Density-matrix conditions for 2-pyrone in the Hubbard model

The molecule is C₅H₄O₂, with the SMILES O=C1C=CC=CO1. Its seven heavy atoms, numbered in that order, have one π orbital each, and the seven bonds are 1–2–…–7 and 2–7. The Hamiltonian is H = −t Σ hᵢⱼ + Σ εᵢnᵢ + U Σ nᵢ↑nᵢ↓, where hᵢⱼ = Σσ (c†ᵢσ cⱼσ + h.c.) hops along a bond. Here t = 1 and U = 4, so energies are in units of t. The site energy εᵢ is −1 on oxygen 1, −4 on oxygen 7, and 0 elsewhere.

We bound E₀, the lowest energy of this finite lattice model with eight π electrons and any spin, by minimizing ⟨H⟩ under conditions that every two-electron density matrix obeys. The dual solutions are verified in interval arithmetic.

Bounds are rounded outwards (lower ones down, upper ones up). Gaps, gains and their percentages come from the printed numbers.

The Hückel levels are −4.489, −1.800, −1.492, −0.674, 0.468, 1.138 and 1.849, so eight free electrons close a shell below a gap of 1.142. The best determinant found, which breaks spin symmetry with |n↑ − n↓| up to 0.82, gives E₀ ≤ −7.887 and a Lanczos vector of spin 0 over 1225 determinants gives E₀ ≤ −8.661, a correlation energy of 0.774.

Averaged over spin rotations, the one- and two-electron density matrices have 665 distinct entries, which fix ⟨H⟩ and are tied by ⟨Σnᵢ⟩ = 8 and ⟨c†c(Σnᵢ − 8)⟩ = 0. Condition D asks for ⟨A†A⟩ ≥ 0 for every combination A of products cc, which gives blocks of 28 singlet and 21 triplet pairs. Alone, it lets all 28 electron pairs take the ground state of two electrons with the one-body terms divided by 7. That energy is at least −0.9227 for a singlet and −0.8984 for a triplet, so E₀ ≥ 28×(−0.9227) = −25.8356. This puts 5.51 electrons in one orbital.

Q does the same for c†c†, and G for c†c less a constant, with 49 charge and 49 spin operators. T1 and T2 ask for ⟨A†A + AA†⟩ ≥ 0 with A made of ccc or of c†cc, in which three-electron terms cancel; T2 has 343 spin-½ and 147 spin-3/2 operators.

conditions | largest block | seconds | E₀ ≥ | gap/correlation energy
DQ | 28 | 0.6 | −9.841 | 152%
DG | 49 | 1.2 | −8.997 | 43%
DQG | 49 | 1.3 | −8.813 | 20%
DQG + T1 | 112 | 3.0 | −8.707 | 5.9%
DQG + T2 terms within a bond | 49 | 1.4 | −8.813 | 20%
DQG + T2 terms on any two atoms | 133 | 2.6 | −8.737 | 9.8%
DQG + T1 + T2 | 343 | 26 | −8.678 | 2.2%

The optima found violate the missing conditions by these lowest eigenvalues, for A with a unit vector of coefficients over distinct products of spin orbitals.

optimum | Q (singlet, triplet) | G (charge, spin) | T1 (spin ½, 3/2) | T2 (spin ½, 3/2)
D | −3.0, −3.0 | −11, −17 | −3.0, −3.0 | −17, −17
DQ | imposed | −0.41, −0.41 | −0.14, −0.084 | −0.50, −0.41
DG | −0.077, −0.025 | imposed | −0.076, −0.037 | −0.12, −0.057
DQG | imposed | imposed | −0.031, −0.022 | −0.048, −0.035
DQG + T1 | imposed | imposed | imposed | −0.010, −0.0091

A most violated T2 operator at the DQG optimum has 3%, 38% and 59% of its weight on one, two and three atoms. Of the 0.135 that T1 and T2 gain together, T1 alone brings 79% and T2 within bonds 0%. Taking one block out of DQG lowers its unrounded bound by 0.154 for G's spin block, 0.150 for Q's singlets, 0.076 for G's charge block, 0.036 for D's singlets and 0.004 for Q's triplets, and by under 0.001 for D's triplets. Some of the uncertified optimal moments compare with the trial state's as follows.

moment | DQ | DQG | all five | trial state
⟨n₁⟩ | 1.136 | 1.144 | 1.144 | 1.142
⟨n₂⟩ | 0.997 | 0.975 | 0.966 | 0.964
⟨n₃⟩ | 1.006 | 0.998 | 0.997 | 0.996
⟨n₄⟩ | 0.998 | 0.999 | 1.001 | 1.000
⟨n₅⟩ | 1.017 | 1.014 | 1.021 | 1.021
⟨n₁↑n₁↓⟩ | 0.153 | 0.174 | 0.179 | 0.179
⟨n₂↑n₂↓⟩ | 0.072 | 0.108 | 0.109 | 0.109
⟨n₃↑n₃↓⟩ | 0.072 | 0.091 | 0.099 | 0.099
⟨n₄↑n₄↓⟩ | 0.069 | 0.095 | 0.103 | 0.103
⟨n₅↑n₅↓⟩ | 0.076 | 0.106 | 0.116 | 0.116
⟨h₁₂⟩ | 1.439 | 1.269 | 1.326 | 1.343
⟨h₂₃⟩ | 0.681 | 0.809 | 0.727 | 0.704
⟨h₂₇⟩ | 0.513 | 0.534 | 0.534 | 0.530
⟨h₃₄⟩ | 1.399 | 1.148 | 1.220 | 1.238
⟨h₄₅⟩ | 0.734 | 0.851 | 0.769 | 0.743
⟨S₁·S₂⟩ | −0.902 | −0.447 | −0.466 | −0.475
⟨S₂·S₃⟩ | −0.220 | −0.209 | −0.160 | −0.147
⟨S₂·S₇⟩ | −0.038 | −0.026 | −0.022 | −0.021
⟨S₃·S₄⟩ | −0.841 | −0.420 | −0.454 | −0.466
natural occupation 3 | 1.838 | 1.782 | 1.779 | 1.779
natural occupation 4 | 1.831 | 1.586 | 1.627 | 1.641
natural occupation 5 | 0.169 | 0.413 | 0.370 | 0.357
natural occupation 6 | 0.168 | 0.236 | 0.238 | 0.234

As the electron number N varies, the first three rungs give these lower bounds.

N | best determinant | trial spin | E₀ ≤ | DQ | DG | DQG | last gap/correlation energy
6 | −9.859 | 0 | −10.694 | −11.706 | −10.981 | −10.886 | 23%
7 | −9.185 | 1/2 | −10.049 | −11.294 | −10.514 | −10.320 | 31%
8 | −7.887 | 0 | −8.661 | −9.841 | −8.997 | −8.813 | 20%
9 | −4.986 | 1/2 | −5.672 | −6.627 | −6.479 | −5.915 | 35%
10 | −1.606 | 0 | −2.193 | −2.759 | −3.173 | −2.299 | 18%